A two-dimensional donor in a disc with a magnetic field: local-energy bounds

In effective atomic units, H = ½(−i∇ + A)² − 1/r acts in the 2D continuum region r < 4, with ψ = 0 at r = 4. The vector potential A_φ = 0.125r describes a uniform field B = 0.25. States go as e^(imφ). Bound E, the second level with m = −1, from both sides. Levels are counted within that sector.

Bounds, including intermediate ones, are rounded outwards (lower ones down, upper ones up). Gaps and shortfalls come from the printed numbers.

Here ½(m/r + A_φ)² = 0.5/r² − 0.125 + 0.0078125r². The terms −0.125 + 0.0078125r² are at least −0.125. Removing the wall at r = 4 lowers every level, to the Coulomb level n = 1 + 3/2 = 5/2, so E ≥ −1²/(2·2.5²) − 0.125 = −0.2050. A share 0.38 of the kinetic energy holds −1/r above its level n = 3/2, −(2/9)/0.38. The other 0.62 sees the empty cavity, whose second level exceeds 1.538, so E ≥ 0.62·1.538 − (2/9)/0.38 − 0.125 ≥ 0.2437. The tangent 1/r ≤ (3/8)/r² + 2/3 turns the empty cavity's Bessel order 1 into 1/2. That function's second positive zero exceeds 6.283, so E ≥ 6.283²/32 − 2/3 − 0.125 ≥ 0.4419.

Put r = 4x and write the radial function as r f(x). On 0 < x < 1,
  Hf = [−x f″ − 3f′ − (8 + 4x − 4x³)f]/(32x).
The boundary condition is f(1) = 0. Any such f with one simple node and a bounded local energy e = Hf/f is the second eigenfunction of H − e, with eigenvalue 0, so E lies between the extremes of e. The node is put at x = 11/23. For e to stay finite, f needs f′(0) = −(8/3)f(0) (the cusp), f″(1) = −3f′(1) and f″(11/23) = −(69/11)f′(11/23).

The simplest choice is f = 2679303 − 7144808x − 3902734x² + 23744820x³ − 21333121x⁴ + 5956540x⁵ = (1 − x)(11 − 23x)(243573 + 103334x − 544687x² + 258980x³). Then e = (1765071 − 1280035x + 270300x² − 155646x³ − 544687x⁴ + 258980x⁵)/(1948584 + 826672x − 4357496x² + 2071840x³), which is least at x = 1 and greatest at x = 0, so 0.641 ≤ E ≤ 0.906.

Degree 7 allows:
  f = (1 − x)(11 − 23x)(6171 + 2618x − 10469x² − 3716x³ + 10844x⁴ − 3864x⁵) = 67881 − 181016x − 62238x² + 375284x³ + 4841x⁴ − 496668x⁵ + 380788x⁶ − 88872x⁷,
  f′ = −181016 − 124476x + 1125852x² + 19364x³ − 2483340x⁴ + 2284728x⁵ − 622104x⁶,
  f″ = −124476 + 2251704x + 58092x² − 9933360x³ + 11423640x⁴ − 3732624x⁵,
  32x·Hf = 1674508x − 4407292x² − 2597980x³ + 15119452x⁴ − 14572796x⁵ + 6040440x⁶ − 792812x⁷ − 1631184x⁸ + 1523152x⁹ − 355488x¹⁰,
  e = (38057 + 17465x − 84636x² + 45504x³ − 13585x⁴ + 148x⁵ + 10844x⁶ − 3864x⁷)/(49368 + 20944x − 83752x² − 29728x³ + 86752x⁴ − 30912x⁵).
Expand both polynomials in x^j(1 − x)^(7 − j):
j | numerator | denominator | ratio
0 | 38057 | 49368 | 0.7709
1 | 283864 | 366520 | 0.7745
2 | 819351 | 1078640 | 0.7596
3 | 1216294 | 1593552 | 0.7633
4 | 1003366 | 1277080 | 0.7857
5 | 447229 | 564344 | 0.7925
6 | 100410 | 132000 | 0.7607
7 | 9933 | 12672 | 0.7839
The denominators are positive, so f has no other zero and e is a weighted mean of the ratios. Rows 2 and 5 prove 0.7596 ≤ E ≤ 0.7925. Subdivision sharpens that to 0.7677 ≤ E ≤ 0.7839, with e least near x = 0.29.

The next level in the sector is Δ ≈ 1.61 higher. Polynomials that share a numerical solution's node, near x = 0.4774, are fitted to flatten e about its energy. Checked exactly, they give:
degree | lower | upper | gap/Δ | seconds
7 | 0.767 | 0.780 | 0.0081 | 0.01
9 | 0.77366 | 0.77410 | 2.7e-4 | 0.02
11 | 0.773873 | 0.773887 | 8.7e-6 | 0.03
13 | 0.77387972 | 0.77388000 | 1.7e-7 | 0.04

At E ≈ 0.7739 the eigenfunction's series begins 1 − 2.67x − 0.929x² + 5.61x³ − 0.590x⁴ − 4.78x⁵, and f/67881 begins 1 − 2.67x − 0.917x² + 5.53x³ + 0.0713x⁴ − 7.32x⁵. The printed f of degree 7 has ⟨r⟩ ≈ 2.105, against 2.108 for the eigenfunction (both uncertified). Its bounds are 0.010 Δ apart, while its mean energy is only 5.9e-6 Δ below E (from unrounded values). With the node held at 11/23, the fit of degree 13 gives only 0.766 ≤ E ≤ 0.780, a gap of 0.0087 Δ. The comparison bounds fall short of the best upper bound by 0.61 Δ (free atom), 0.33 Δ (shared kinetic energy) and 0.21 Δ (inverse-square tangent).

Local-energy bounds on the lowest level at five values of m:
m | lower | upper
1 | 0.0460 | 0.0461
0 | −1.9971 | −1.9970
−1 | −0.2040 | −0.2039
−2 | 0.1764 | 0.1765
−3 | 0.5550 | 0.5551
So E lies above the lowest levels of m = 1, 0, −1, −2 and −3.